A spin-6 Bose gas with collision energies 6, 1, 4, 9, 9, 0, 5: bounds for all particle numbers

N bosons of spin f = 6 share one spatial mode, so each has 13 states. With n_F the number of pairs of total spin F = 0, 2, 4, 6, 8, 10, 12,
H = 6 n₀ + n₂ + 4 n₄ + 9 n₆ + 9 n₈ + 5 n₁₂.
Bound the ground-state energy E_N for every N, and the energy per pair e = lim 2E_N/N².

Bounds are rounded outwards (lower ones down, upper ones up).

The energy per pair is linear in the fractions x_F of pairs with each F, and any condensate bounds it from above. In one Zeeman state the x_F are squared Clebsch–Gordan coefficients, and the energies are about 5 for |6⟩, 2.609 for |5⟩, 5.095 for |4⟩, 5.763 for |3⟩, 5.060 for |2⟩, 4.463 for |1⟩ and 4.725 for |0⟩. The lowest has x = (0, 0, 0, 0, 0, 11/23, 12/23) and the energy 60/23. Among all superpositions of two Zeeman states, the following have the two lowest interior minima. The state √p |6⟩ + √(1 − p) |3⟩ has at most 5 p² + 5.7626 (1 − p)² + (50/23) p(1 − p), which is at most 3.218 at p = 0.544. The state √p |6⟩ + √(1 − p) |2⟩ has at most 5 p² + 5.0605 (1 − p)² + 3.9092 p(1 − p), which is at most 3.493 at p = 0.505. A search over all 13 amplitudes finds nothing below the best of these, so e ≤ 2.609, with x ≈ (0, 0, 0, 0, 0, 0.478, 0.522).

For k = 1, …, 12, the rank-k multipole's square, N + 2 Σ R_k(F) n_F with the 6j symbol R_k(F) = 13{6 6 F; 6 6 k}, isn't negative. So G_k = Σ R_k(F) x_F ≥ −1/(N − 1), which tends to 0. Minimizing over the x_F under such conditions bounds e from below. Start from e ≥ 0 at x₁₀ = 1, and each time impose the violated one that gains most.
1. G₃ = (−308 x₀ − 184 x₂ + 19 x₄ + 140 x₆ + 58 x₈ − 132 x₁₀ + 121 x₁₂)/308 is −3/7 there. Imposing G₃ ≥ 0 gives e ≥ 2.608, at x₁₀ = 11/23 and x₁₂ = 12/23. In its place, G₂ (which was −0.36) would give 0.311 and G₄ (which was −0.034) would give 0.084.
All 12 now hold. As Σ x_F = 1,
6 x₀ + x₂ + 4 x₄ + 9 x₆ + 9 x₈ + 5 x₁₂ = 60/23 + (140/23) G₃ + (218/23) x₀ + (513/253) x₂ + (257/253) x₄ + (917/253) x₆ + (1327/253) x₈,
so for every N, (60/23) N(N − 1) − (140/23) N ≤ 2E_N ≤ (60/23) N(N − 1).

The two sides meet: e = 60/23, against a mean of 34/7 over all pair states. So the condensate |5⟩ is a global minimum, and any other also has G₃ = x₀ = x₂ = x₄ = x₆ = x₈ = 0. Unrounded, the best condensate has, for k ≤ 8, G₁ ≈ 0.60, G₂ ≈ 0.16, G₃ = 0, G₄ ≈ 0.092, G₅ ≈ 0.21, G₆ ≈ 0.21, G₇ ≈ 0.14, G₈ ≈ 0.061.

At finite N, the bounds on E_N are:
N | ≥ (same certificate) | ≥ (linear program at this N) | ≤ (diagonalization) | ≤ (condensate)
4 | 3.4 | 3.4 | 10.5 | 15.7
5 | 10.8 | 10.8 | 19.6 | 26.1
6 | 20.8 | 20.8 | 31.4 | 39.2
8 | 48.6 | 48.6 | 62.7 | 73.1
9 | 66.5 | 66.5 | 82.2 | 94.0